The ground-state spin of Cr₁₂Fe as a 13-site fragment of the face-centred cubic lattice

Sites 1…6, 8…13 are Cr³⁺ (s = 3/2); site 7 is Fe³⁺ (s = 5/2). H = Σ J Sᵢ·Sⱼ over 24 bonds (model values, cm⁻¹):
J = 20 on 1–2, 1–3, 4–5, 4–6, 8–10, 9–10, 11–13, 12–13
J = 12 on 2–7, 3–7, 5–7, 6–7, 7–8, 7–9, 7–11, 7–12
J = 10 on 2–5, 2–8, 3–6, 3–9, 5–11, 6–12, 8–11, 9–12
Without diagonalizing, which total spin from 1/2 to 41/2 has the least energy E(S)? M is the total Sᶻ.

Bounds are rounded outwards (lower ones down, upper ones up). Differences and the percentage come from the printed bounds.

Lieb–Mattis fails on the loop 2–5–7–2, with its 3 antiferromagnetic bonds. A best collinear state turns 2, 3, 4, 8, 9, 11, 12 down and frustrates 2–8, 3–9, 5–7, 6–7, 8–11, 9–12, for an energy −900 + 2×180 = −540 and |M| = 1/2. Others tie with it at |M| = 5/2 and 7/2. A matrix-product state certifies E(1/2) ≤ −769.13. Any sector with a lower bound above that is out.

Split H − 76M into solvable pieces and their symmetry images, whose minima add up to a lower bound. S(A) sums the spins on the sites A, and a ⊗ b → c gives the sizes of two spins and of their sum. M′ is a piece's own M:
  17.5 S₁·S₂ − 35M′ is least at 3/2 ⊗ 3/2 → 1: 17.5×(−2.75) − 35×1 = −83.125; likewise S₁·S₃, S₄·S₅, S₄·S₆, S₈·S₁₀, S₉·S₁₀, S₁₁·S₁₃ and S₁₂·S₁₃
  2.5 S₁·S(2,3) − 6M′ is least at 3/2 ⊗ 3 → 3/2: 2.5×(−6) − 6×(3/2) = −24; likewise S₄·S(5,6), S₁₀·S(8,9) and S₁₃·S(11,12)
  3 S(2,5,7)² − 9.5M′ is least at spin 3/2: 3×3.75 − 9.5×(3/2) = −3 [8 images]
  4 S(2,11)·S(5,8) − 16M′ is least at 3 ⊗ 3 → 3: 4×(−6) − 16×3 = −72; likewise S(3,12)·S(6,9)
Bonds in several pieces get their full J: 17.5 + 2.5 = 20 on 1–2; 6 + 4 = 10 on 2–5; 2×6 = 12 on 2–7 (and bonds equivalent by symmetry). The pieces' fields total 2×35 + 6 = 76 on 1, 4, 10, 13; 35 + 16 + 2×9.5 + 6 = 76 on 2, 3, 5, 6, 8, 9, 11, 12; 8×9.5 = 76 on 7. Subtract the squares' s(s+1) terms, 390. The sum is −8×83.125 − 4×24 − 8×3 − 2×72 − 390 = −1319, so at M = S, E(S) ≥ −1319 + 76S. That reaches −769.13 at S ≈ 7.24, and excludes S ≥ 15/2.

A moment bound minimizes ⟨H⟩ requiring only ⟨O†O⟩ ≥ 0 for spin polynomials O of a given degree (at degree 3, scalars and vectors on connected sites), and that S² acts as S(S+1) in the moments used. Optimality adds two facts about a sector's lowest state: ⟨[H, Sᵢ·Sⱼ×Sₖ]⟩ = 0, and ⟨[O, [H, O]]⟩ ≥ 0 for O = Σ c Sᵢ·Sⱼ. Certified bounds on E(S) (costs are for S = 1/2), with a dash where one wasn't run:
S | multiplets | degree 1 (12 moments, <0.1 s) ≥ | degree 2 (285, 0.3 s) ≥ | + optimality (285, 0.5 s) ≥ | + degree 3 (1576, 5 s) ≥ | trial ≤
1/2 | 477,102 | −1025.71 | −775.05 | −773.98 | −770.40 | −769.13
3/2 | 884,520 | −1018.93 | −769.65 | −768.53 | −764.16 | −762.30
5/2 | 1,168,672 | −1003.98 | −755.86 | – | – | –
7/2 | 1,303,224 | −981.13 | −733.24 | – | – | –
9/2 | 1,292,214 | −951.40 | −702.10 | – | – | –
11/2 | 1,164,944 | −915.07 | −663.42 | – | – | –
13/2 | 965,196 | −872.14 | −617.54 | – | – | –
The spins not listed are already excluded.

Degree 1 removes none; degree 2 removes S = 5/2 to 13/2; optimality removes S = 3/2. E(1/2) is enclosed to 1.27 cm⁻¹ (0.17% of 769.13). So the ground state has S = 1/2. The lowest level of another spin lies between −764.16 + 769.13 = 4.97 and −762.3 + 770.4 = 8.1 cm⁻¹ higher.

Uncertified, symmetrized ⟨Sᵢ·Sⱼ⟩ at S = 1/2 in the last relaxation (trial state in brackets), for one bond of each symmetry class: −2.93 (−2.93) on 1–2, −1.16 (−1.15) on 2–5, −2.18 (−2.18) on 2–7.